XY triangular-lattice fragment of six spins with a uniform cavity mode

With Pauli matrices X, Y, Z, and no cut-off on the quanta, whose energy is the unit,
H = h + a†a + gV(a + a†), g = 0.3,
h = −0.5(X₁X₂ + Y₁Y₂ + X₁X₄ + Y₁Y₄ + X₂X₃ + Y₂Y₃ + X₂X₄ + Y₂Y₄ + X₂X₆ + Y₂Y₆ + X₃X₄ + Y₃Y₄ + X₃X₅ + Y₃Y₅ + X₃X₆ + Y₃Y₆ + X₄X₅ + Y₄Y₅),
V = X₁ + X₂ + X₃ + X₄ + X₅ + X₆.
Enclose the lowest energy E.

Bounds are rounded outwards (lower ones down, upper ones up). Gaps come from the printed numbers.

h has the lowest level −5.531. With |A|² = A†A, dropping |a + gV|² leaves h − 0.09V² ≥ −8.191, where
V² = 6 + 2(X₁X₂ + X₁X₃ + X₁X₄ + X₁X₅ + X₁X₆ + X₂X₃ + X₂X₄ + X₂X₅ + X₂X₆ + X₃X₄ + X₃X₅ + X₃X₆ + X₄X₅ + X₄X₆ + X₅X₆).
The bound ignores the commutators
C = [h, V] = i(Y₁Z₂ + Z₁Y₂ + Y₁Z₄ + Z₁Y₄ + Y₂Z₃ + Z₂Y₃ + Y₂Z₄ + Z₂Y₄ + Y₂Z₆ + Z₂Y₆ + Y₃Z₄ + Z₃Y₄ + Y₃Z₅ + Z₃Y₅ + Y₃Z₆ + Z₃Y₆ + Y₄Z₅ + Z₄Y₅),
D = [V, C] = 4(Y₁Y₂ − Z₁Z₂ + Y₁Y₄ − Z₁Z₄ + Y₂Y₃ − Z₂Z₃ + Y₂Y₄ − Z₂Z₄ + Y₂Y₆ − Z₂Z₆ + Y₃Y₄ − Z₃Z₄ + Y₃Y₅ − Z₃Z₅ + Y₃Y₆ − Z₃Z₆ + Y₄Y₅ − Z₄Z₅),
C†C = 18 + 2(X₁X₂ + Y₁Y₂ + Z₁Z₂ + X₁X₄ + Y₁Y₄ + Z₁Z₄ + Y₁Y₅ + Z₁Z₅ + Y₁Y₆ + Z₁Z₆ + X₂X₃ + X₂X₄ + X₂X₆ + Y₂Y₆ + Z₂Z₆ + X₃X₄ + X₃X₅ + Y₃Y₅ + Z₃Z₅ + X₃X₆ + Y₃Y₆ + Z₃Z₆ + X₄X₅ + Y₄Y₅ + Z₄Z₅ + Y₅Y₆ + Z₅Z₆) + 4(Y₁Y₃ + Z₁Z₃ + Y₂Y₃ + Z₂Z₃ + Y₂Y₄ + Z₂Z₄ + Y₂Y₅ + Z₂Z₅ + Y₃Y₄ + Z₃Z₄ + Y₄Y₆ + Z₄Z₆) + 2(Y₁Y₂Z₃Z₄ + Y₁Z₂Z₃Y₄ + Z₁Y₂Y₃Z₄ + Z₁Z₂Y₃Y₄ + Y₁Z₂Y₃Z₅ + Y₁Z₂Z₃Y₅ + Z₁Y₂Y₃Z₅ + Z₁Y₂Z₃Y₅ + Y₁Z₂Y₃Z₆ + Y₁Z₂Z₃Y₆ + Z₁Y₂Y₃Z₆ + Z₁Y₂Z₃Y₆ + Y₁Z₂Y₄Z₅ + Y₁Z₂Z₄Y₅ + Z₁Y₂Y₄Z₅ + Z₁Y₂Z₄Y₅ + Y₁Y₂Z₄Z₆ + Y₁Z₂Z₄Y₆ + Z₁Y₂Y₄Z₆ + Z₁Z₂Y₄Y₆ + Y₁Y₃Z₄Z₅ + Y₁Z₃Z₄Y₅ + Z₁Y₃Y₄Z₅ + Z₁Z₃Y₄Y₅ + Y₁Y₃Z₄Z₆ + Y₁Z₃Z₄Y₆ + Z₁Y₃Y₄Z₆ + Z₁Z₃Y₄Y₆ + Y₂Y₃Z₄Z₅ + Y₂Z₃Y₄Z₅ + Z₂Y₃Z₄Y₅ + Z₂Z₃Y₄Y₅ + Y₂Z₃Y₄Z₆ + Y₂Z₃Z₄Y₆ + Z₂Y₃Y₄Z₆ + Z₂Y₃Z₄Y₆ + Y₂Y₃Z₅Z₆ + Y₂Z₃Y₅Z₆ + Z₂Y₃Z₅Y₆ + Z₂Z₃Y₅Y₆ + Y₂Y₄Z₅Z₆ + Y₂Z₄Y₅Z₆ + Z₂Y₄Z₅Y₆ + Z₂Z₄Y₅Y₆ + Y₃Y₄Z₅Z₆ + Y₃Z₄Y₅Z₆ + Z₃Y₄Z₅Y₆ + Z₃Z₄Y₅Y₆) + 4(Y₁Z₂Y₃Z₄ + Z₁Y₂Z₃Y₄ + Y₂Z₃Z₄Y₅ + Z₂Y₃Y₄Z₅ + Y₂Y₃Z₄Z₆ + Z₂Z₃Y₄Y₆).

Eigenstates have ⟨[H, Va]⟩ = ⟨(C − V)a − gV²⟩ = 0. Adding cg times this and its adjoint turns the square into |a + g(1 − c)V − gcC|², and leaves h − g²[(1 + c²)V² − c(1 − c)D + c²C†C]. Its lowest level, a lower bound on E for any c, is at least −8.156 at c = 0.03, −8.141 at 0.05, −8.129 at 0.1, −8.156 at 0.15 and −8.222 at 0.2 (near the best of eleven values tried, 20 ms in all). For c = 0.1 the operator is
h − 0.0909V² + 0.0081D − 0.0009C†C.

The adiabatic bound works with the coordinate q = (a + a†)/2 instead. The zero-point energy of an oscillator of frequency κ gives a†a ≥ (1 − κ²)q² − (1 − κ)/2, and what is left can be minimized at each q. The lowest level of h + 0.6qV is concave in q, so it lies above its chords, and its slope is at most 3.6 in size. At q = 0, ±0.4, …, ±2.4 it is at least −5.532, −6.522, −7.833, −9.195, −10.582, −11.982, −13.391. With κ = 0.1 the worst piece is −4.982 − 3.5q + 0.99q² − 0.45, at q ≈ 1.768, so E ≥ −8.526. A finer and wider grid gives −8.524 at κ = 0.1, and a coherent state at q = 1.7 gives E ≤ −8.040.

Ritz gives −6.478 with 1 quantum, −7.079 with 2, −7.718 with 4, −8.034 with 8 and −8.0515313 with 16. From below, E ≥ x if every 64×64 pivot Fₙ = h + n − x − (n + 1)g²VFₙ₊₁⁻¹V is positive, where a completed square shows Fₙ ≥ n/2 for large n. With that and Ritz at 30 quanta, E is in [−8.0515318, −8.0515317] (0.1 s). Relative to the shift from h's level (≈ 2.52) the gaps are 5.5% (square), 3.1% (commutator) and 19% (adiabatic).

uncertified means | h | V² | D | C†C
lowest level at c = 0 | −5.22 | 33.00 | 15.36 | 24.99
at c = 0.1 | −5.13 | 33.86 | 12.91 | 26.35
Ritz state, with ⟨a†a⟩ ≈ 3.0 | −4.99 | 34.53 | 10.01 | 35.52

As g varies, with the lower bounds on the left:
g | square | commutator (c) | adiabatic (κ) | E | coherent state
0.075 | −5.667 | −5.652 (0.2) | −5.750 (0.7) | [−5.622, −5.621] | −5.531
0.15 | −6.109 | −6.061 (0.15) | −6.294 (0.3) | [−5.968, −5.967] | −5.881
0.225 | −6.931 | −6.868 (0.15) | −7.198 (0.15) | [−6.759, −6.758] | −6.734
0.3 | −8.191 | −8.129 (0.1) | −8.524 (0.1) | [−8.052, −8.051] | −8.040
0.45 | −12.048 | −12.006 (0.05) | −12.457 (0.05) | [−11.968, −11.967] | −11.963
0.6 | −17.622 | −17.594 (0.03) | −18.070 (0) | [−17.572, −17.571] | −17.562